Bound states of a waveguide dead end with one lead

· · · · A · · · ·
← B · C D E F · G
· H I J · · K L M
· · N · · · · O ·

A to O are unit squares. The arrow continues its row or column to infinity. With hard walls, bound the eigenvalues λₙ of −∇² below the continuum.

Bounds are rounded outwards (lower ones down, upper ones up). Gaps and binding energies come from the printed numbers.

The lead is 1 wide, so the continuum's edge is π² = 9.869604. Cutting off the lead and separating these pieces, with Neumann conditions on all sides that aren't entirely wall, can only lower any level that lies below the edge:

piece | size | hard on | levels/π²
AD, BH, CJ, IN | 1×2 | bottom, top | 0 + (1/2)² = 1/4; too high: 0 + 1 = 1
E | 1×1 | bottom, top | too high: 0 + 1 = 1
F | 1×1 | right, top | (1/2)² + (1/2)² = 1/2; too high: (1/2)² + (3/2)² = 5/2
G | 1×1 | left, right, top | too high: 1 + (1/2)² = 5/4
KLM | 3×1 | left, right | (1/3)² + 0 = 1/9; (2/3)² + 0 = 4/9; too high: 1 + 0 = 1
O | 1×1 | left, right, bottom | too high: 1 + (1/2)² = 5/4

With seven values below 1, at most seven levels lie there. Hard walls around CDEF give 17/16, too high to show binding.

Cut each lead off. A hard wall at the cut raises the levels. A Robin wall with the coefficient κ = √(t − ε), where t is that lead's threshold, can only lower any level that lies below the energy ε. With ε at the edge, finite elements (Lehmann–Goerisch from below, Ritz from above) bracket the count:

lead kept, in widths | Robin levels ≥ | hard levels ≤ | count | time
0 | 7.086, 7.393, 7.662, 8.495, 9.165, 10.40 | 7.266, 7.406, 7.886, 9.132, 9.906 | 4 to 5 | 0.7 s
1/2 | 7.211, 7.399, 7.792, 8.844, 9.184, 10.37 | 7.234, 7.403, 7.834, 9.098, 9.451, 10.68 | 5 | 0.6 s
3/2 | 7.222, 7.400, 7.812, 8.973, 9.214, 10.28 | 7.225, 7.402, 7.816, 9.020, 9.253, 10.47 | 5 | 0.7 s

Putting ε at each level gives the lower bounds below, and trial tails that decay at the rate κ give the upper ones. Binding is the edge minus the upper bound.

n | κ | lower | upper | binding/edge | gap/binding
1 | 1.626 | 7.22316 | 7.22339 | 26.8% | 0.0087%
2 | 1.57 | 7.40132 | 7.40156 | 25.0% | 0.0097%
3 | 1.433 | 7.81410 | 7.81444 | 20.8% | 0.017%
4 | 0.9338 | 8.99701 | 8.99732 | 8.84% | 0.036%
5 | 0.7993 | 9.23006 | 9.23046 | 6.48% | 0.063%

So exactly five levels lie below the edge. The maps give the trial probabilities in percent (uncertified), with the sign of ψ, or ± where both signs matter.

n = 1, with 1% in the lead:
 ·  ·  ·  2  ·  ·  ·  ·
 3  · 12 13  2 <1  · <1
10 33 17  ·  ·  1  1 <1
 ·  5  ·  ·  ·  · <1  ·

n = 2, with under 1% in the lead:
  ·   ·   ·  <1   ·   ·   ·   ·
 <1   ·  <1  <1  +1  +7   ·  +2
 −1  −2  <1   ·   · +19 +47 +13
  ·  <1   ·   ·   ·   ·  +8   ·

n = 3, with 1% in the lead:
  ·   ·   ·  +8   ·   ·   ·   ·
 −5   · +11 +39  +6  <1   ·  <1
−10 −13  ±1   ·   ·  <1  −2  −1
  ·  −3   ·   ·   ·   ·  <1   ·

n = 4, with 11% in the lead:
  ·   ·   ·  +1   ·   ·   ·   ·
+21   ·  −4  +3  +7 +12   ·  −1
+11  −4 −10   ·   ·  +5  −3  −5
  ·  −1   ·   ·   ·   ·  −1   ·

n = 5, with 8% in the lead:
  ·   ·   ·  −1   ·   ·   ·   ·
−12   ·  ±1  −4  +5 +23   ·  −3
 −4  +5  +2   ·   · +13  −6 −11
  ·  +1   ·   ·   ·   ·  −1   ·